The ³M terms of g¹⁴ with contact repulsion: a test of Hund's first rule by pair counting

14 spin-½ fermions occupy the 18 states of one l = 4 shell, without spin–orbit coupling. With n_λ the number of pairs of orbital angular momentum λ,
H = 100 n₀ + 26 n₂ + 16 n₄ + 14 n₆ + 20 n₈,
scaled and rounded from a contact repulsion. Bound E, the lowest of the four ³M terms, and compare it with the term that Hund's rules pick.

Bounds are rounded outwards (lower ones down, upper ones up), and the distance to Hund's term up. Gaps and percentages come from the printed numbers.

Hund's term ⁵N occurs once and contains the determinant with m = 4, …, −4 up and m = 4, 3, 2, 1, 0 down. That has n₀ = 5/9, n₁ = 5, n₂ = 25/9, n₃ ≈ 12.17, n₄ = 5, n₅ ≈ 20.02, n₆ = 65/9, n₇ ≈ 28.81 and n₈ = 85/9, so, from the unrounded numbers, E(⁵N) ≈ 497.78.

Minimizing ⟨H⟩ over mean n_λ ≥ 0, under conditions that every state obeys, bounds E from below. Of the 91 pairs, spin 1 makes Y = n₁ + n₃ + n₅ + n₇ = S(S + 1)/2 + 3·14·12/8 = 64 triplets. L = 9 fixes X = 2 n₁ + 6 n₂ + 12 n₃ + 20 n₄ + 30 n₅ + 42 n₆ + 56 n₇ + 72 n₈ at 90 + 14·12·20 = 3450. So E ≥ 378.0, at n₅ = 634/13, n₆ = 27 and n₇ = 198/13. The squares of the charge and spin multipoles of rank k ≤ 8 can't be negative: G_k = 14 + 2 Σ R_k n_λ ≥ 0 and G′_k = 42 + 2 (Σ_(λ odd) − 3 Σ_(λ even)) R_k n_λ ≥ 0, with the 6j symbol R_k = 9(−1)^λ{4 4 λ; 4 4 k}. The four holes form pairs too. In a channel of w = 2λ + 1 (singlet) or 3(2λ + 1) (triplet) states, reordering the operators counts h_λ = n_λ + w(1 − 2·14/18) ≥ 0 of them, so n₀ ≥ 5/9, n₁ ≥ 5, n₂ ≥ 25/9, n₃ ≥ 35/3, n₄ ≥ 5, n₅ ≥ 55/3, n₆ ≥ 65/9, n₇ ≥ 25 and n₈ ≥ 85/9. With v particles unpaired (the seniority), the quasi-spin Casimir gives n₀ = (14 − v)(6 − v)/36. Only v = 4 occurs here, so n₀ = 5/9.

Each step imposes the violated condition that raises the bound most. Only the closest runners-up are named, and bounds come from the unrounded minima.
1. Imposing n₈ ≥ 85/9 gives E ≥ 434.6, at n₅ = 179/3, n₆ = 158/9, n₇ = 13/3 and n₈ = 85/9. In its place, n₀ ≥ 5/9 would give 425.7, n₂ ≥ 25/9 would give 411.3 and G′₅ (which was −61) would give 388.9.
2. Imposing n₀ ≥ 5/9 gives E ≥ 482.4, at n₀ = 5/9, n₅ = 764/13, n₆ = 17, n₇ = 68/13 and n₈ = 85/9. In its place, n₂ ≥ 25/9 would give 468.0, G′₁ (which was −35) would give 450.5 and n₄ ≥ 5 would give 444.6.
3. Imposing n₂ ≥ 25/9 gives E ≥ 515.7, at n₀ = 5/9, n₂ = 25/9, n₅ = 714/13, n₆ = 128/9, n₇ = 118/13 and n₈ = 85/9. In its place, G′₁ (which was −30) would give 496.2.
4. Imposing n₄ ≥ 5 gives E ≥ 525.7, at n₀ = 5/9, n₂ = 25/9, n₄ = 5, n₅ = 659/13, n₆ = 83/9, n₇ = 173/13 and n₈ = 85/9. In its place, G′₁ (which was −10) would give 520.4.
5. Imposing n₁ ≥ 5 gains nothing, but moves the minimum to n₀ = 5/9, n₁ = 5, n₂ = 25/9, n₄ = 5, n₅ = 524/13, n₆ = 83/9, n₇ = 243/13 and n₈ = 85/9.
6. Imposing n₃ ≥ 35/3 gains nothing, but moves the minimum to n₀ = 5/9, n₁ = 5, n₂ = 25/9, n₃ = 35/3, n₄ = 5, n₅ = 802/39, n₆ = 83/9, n₇ = 348/13 and n₈ = 85/9.
7. G₂ = 14 + (1540 n₀ + 1309 n₁ + 883 n₂ + 334 n₃ − 230 n₄ − 665 n₅ − 791 n₆ − 392 n₇ + 784 n₈)/770 is −0.882 there. Imposing G₂ ≥ 0 gains nothing, but moves the minimum to n₀ = 5/9, n₁ ≈ 5.30, n₂ = 25/9, n₃ = 35/3, n₄ = 5, n₅ ≈ 19.94, n₆ = 83/9, n₇ ≈ 27.09 and n₈ = 85/9.
Now all 25 hold. The linear program's multipliers give a certificate, in which no term after the first is negative in this sector. Using Σ n_λ = 91,
H = 4732/9 + 6 h₈ + 86 h₀ + 12 h₂ + 2 h₄ − 14 (Y − 64) ≥ 4732/9.

The best ³M vector in 11 determinants, with n_λ ≈ 0.56, 5.06, 2.80, 12.31, 5.45, 19.26, 8.49, 27.38, 9.71, gives E ≤ 528.6. Its excess of 2.9 over 525.7 comes from the certificate's terms (multiplier times value in the unrounded state), led by 6·0.263 for h₈ (54%), 2·0.452 for h₄ (31%) and 12·0.0209 for h₂ (9%). The other 6% is rounding. The linear program (4 ms) leaves a gap of 9.4% of 30.9, that vector's distance to ⁵N. For O cubic in the fermion operators, O†O + OO† ≥ 0 has no three-body part. These T1 and T2 conditions (0.1 s) raise the bound to 525.9 (gap 8.7%).
So 28.1 ≤ E − E(⁵N) ≤ 30.9, with the lower bound from the run with T1 and T2, whose own certificate isn't printed. The ³M terms obey Hund's first rule, as is proved from step 3 on.

Lower and upper bounds on the lowest term of each of these types, measured from ⁵N:
term | how many | linear program | + T1, T2 | at most
³H | 7 | 27.9 | 27.9 | 28.9
³I | 5 | 27.9 | 27.9 | 29.4
³K | 6 | 27.9 | 27.9 | 29.4
³L | 4 | 27.9 | 27.9 | 29.4
³M | 4 | 27.9 | 28.1 | 30.9
³N | 2 | 27.9 | 29.1 | 33.8
³O | 2 | 27.9 | 30.7 | 32.6
³Q | 1 | 30.6 | 33.6 | 35.9
³R | 1 | 34.7 | 37.2 | 38.5